First hole band in a continuum model of twisted bilayer MoSe₂ at 2.5°, with a 2 meV bias

Take a moiré period of 7.5 nm and a mass of 0.6 mₑ, rounded so that a wave p = (h, j), in reciprocal vectors 60° apart, costs 59|p|² = 59(h² + hj + j²) meV. Summing over g = (1, 0), (−1, 1), (0, −1), and with illustrative couplings, one valley's holes see −42 Σ cos(g·r + 108°) + 1 in layer 1 and −42 Σ cos(g·r − 108°) − 1 in layer 2. Tunnelling out of layer 2 multiplies by −6 Σ exp(iq·r), over q = (−1/3, −1/3), (2/3, −1/3), (−1/3, 2/3). Bloch vector k has p = k + G + K in layer 1 and k + G − K in layer 2, with K = (1/3, 1/3). G is any reciprocal vector. With bands E₁(k) ≤ E₂(k) ≤ …, bound the first one's width W and the gap Δ = min E₂ − max E₁, and test whether the band is topological.

Bounds not marked as approximate are rounded outwards (lower ones down, upper ones up), scaled squared distances up and margins down. Percentages and bounds on W and Δ come from the printed numbers.

The potential is at least −124.3 and the tunnelling at most 18 in norm, so H ≥ 59|p|² − 142.3. Using that on the waves beyond a cutoff, in the Schur complement, gives a lower matrix to set against Ritz's. At Γ and ±K, combine each wave with its turns by 120°, which takes (1, 0) to (−1, 1), and by 240°, weighted by 1, ωᵐ and ω²ᵐ, with ω = exp(2πi/3). H conserves this rotation index m, and the waves with |p|² ≤ 1/3 give these small matrices:

k | m | layer: diagonal entry | size of coupling | lowest level ≤ | with more waves
Γ | 0 | 1: 59/3 + 1 − 42 cos 108° ≈ 33.65; 2: 59/3 − 1 − 42 cos 108° ≈ 31.65 | 12 | 20.61 | [8.86, 8.87]
Γ | 1 | 1: 59/3 + 1 − 42 cos 228° ≈ 48.77; 2: 59/3 − 1 − 42 cos 228° ≈ 46.77 | 6 | 41.69 | [11.41, 11.42]
Γ | 2 | 1: 59/3 + 1 − 42 cos 348° ≈ −20.416; 2: 59/3 − 1 − 42 cos 348° ≈ −22.416 | 6 | −27.49 | [−47.77, −47.76]
K | 0 | 1: 59/3 + 1 − 42 cos 108° ≈ 33.65; 2: −1 | 6√3 | −3.87 | [−48.24, −48.23]
K | 1 | 1: 59/3 + 1 − 42 cos 348° ≈ −20.416 | – | −20.41 | [−45.13, −45.12]
K | 2 | 1: 59/3 + 1 − 42 cos 228° ≈ 48.7702 | – | 48.78 | [15.99, 16.00]
−K | 0 | 1: 1; 2: 59/3 − 1 − 42 cos 108° ≈ 31.65 | 6√3 | −2.19 | [−46.26, −46.25]
−K | 1 | 2: 59/3 − 1 − 42 cos 348° ≈ −22.416 | – | −22.41 | [−47.13, −47.12]
−K | 2 | 2: 59/3 − 1 − 42 cos 228° ≈ 46.7702 | – | 46.78 | [14.90, 14.91]

In the whole zone |k| ≤ 1/√3, and one lower matrix serves for all levels below −43 if the omitted waves lie higher:

waves | omitted waves at least | upper − lower for E₁ and E₂ at the corners
24 | 59(√(13/3) − 1/√3)² − 142.3 ≈ −9 | up to about 20
42 | 59(√(19/3) − 1/√3)² − 142.3 ≈ 80 | up to about 1.1
72 | 59(√(31/3) − 1/√3)² − 142.3 ≈ 268 | up to about 0.022
108 | 59(√(49/3) − 1/√3)² − 142.3 ≈ 566 | up to about 0.00013

The rotations and a mirror with complex conjugation leave 1/6 of the zone, a triangle with corners Γ = (0, 0), K′ = (2/3, −1/3) and K = (1/3, 1/3) (K′ is equivalent to −K). Cut it into cells, and let μ ≤ E₁ be the lower matrix's least eigenvalue. For any point c, μ − 59|k − c|² is concave in k, so its least value at the corners bounds the whole cell. With rounded entries, four triangles give E₁ ≥ −51.79:

corners | μ there | c | 59 × squared distance to c | least difference
Γ, (1/3, −1/6), (1/6, 1/6) | −47.77, −47.65, −47.93 | (0.16, 0.01) | 1.62, 1.81, 1.52 | −49.46
(1/6, 1/6), (1/3, −1/6), K | −47.93, −47.65, −48.24 | (0.33, 0.09) | 1.19, 3.84, 3.55 | −51.79
(1/3, −1/6), (1/2, 0), K | −47.65, −47.76, −48.24 | (0.33, 0.09) | 3.84, 1.29, 3.55 | −51.79
(1/3, −1/6), K′, (1/2, 0) | −47.65, −47.13, −47.76 | (0.48, −0.15) | 1.43, 2.02, 1.53 | −49.29

From above, freeze each cell's lowest state at its centre. Its energy is convex in k, so the corners prove E₁ ≤ −43.58:

corners | frozen state's energy there
Γ, (1/3, −1/6), (1/6, 1/6) | −46.11, −46.07, −46.22
(1/6, 1/6), (1/3, −1/6), K | −47.42, −43.69, −44.51
(1/3, −1/6), (1/2, 0), K | −43.58, −47.22, −44.62
(1/3, −1/6), K′, (1/2, 0) | −45.97, −45.35, −45.98

E₂ is bounded from below like E₁, after adding to the lower matrix a large multiple of the projector on the centre's lowest state, which has rank one. Conversely, E₁ ≤ −48.2362 at K, E₁ ≥ −47.1203 at K′ and E₂ ≤ −46.2555 at −K, so Δ ≤ 0.8648 and W ≥ 1.1159. The slack is the distance to that, as a share of it. Now bisect the worst cell repeatedly, each half keeping its parent's bound if that is better. Here the corner values and distances aren't rounded.

triangles, at most | min E₁ ≥ | max E₁ ≤ | min E₂ ≥ | W ≤ | slack | time
4 | −51.64 | −43.58 | −49.01 | 8.06 | 622% | 0.3 s
16 | −48.93 | −46.56 | −46.36 | 2.37 | 112% | 1.1 s
64 | −48.2394 | −47.1192 | −46.2557 | 1.1202 | 0.39% | 4.8 s
256 | −48.2363 | −47.1192 | −46.2557 | 1.1171 | 0.11% | 10 s

So 1.1159 ≤ W ≤ 1.1171 and 0.8635 ≤ Δ ≤ 0.8648 meV. The band is isolated, with Δ/W ≥ 0.77, and has m = 2, 0 and 1 at Γ, K and −K. Up to sign, their sum is the Chern number modulo 3, so that is a multiple of 3, perhaps zero.

As the tunnelling varies from its 6 meV, these are the lowest state's m and the least margin by which it lies below the next:

tunnelling | Γ | K | −K
2 | 2, by 2.1 | 0, by 3.0 | 1, by 0.98
5 | 2, by 2.9 | 0, by 3.0 | 1, by 0.90
12 | 2, by 5.7 | 0, by 3.4 | 1, by 0.42
30 | 2, by 14 | 0, by 7.2 | 0, by 4.0

So bands 1 and 2 touch at −K between 12 and 30.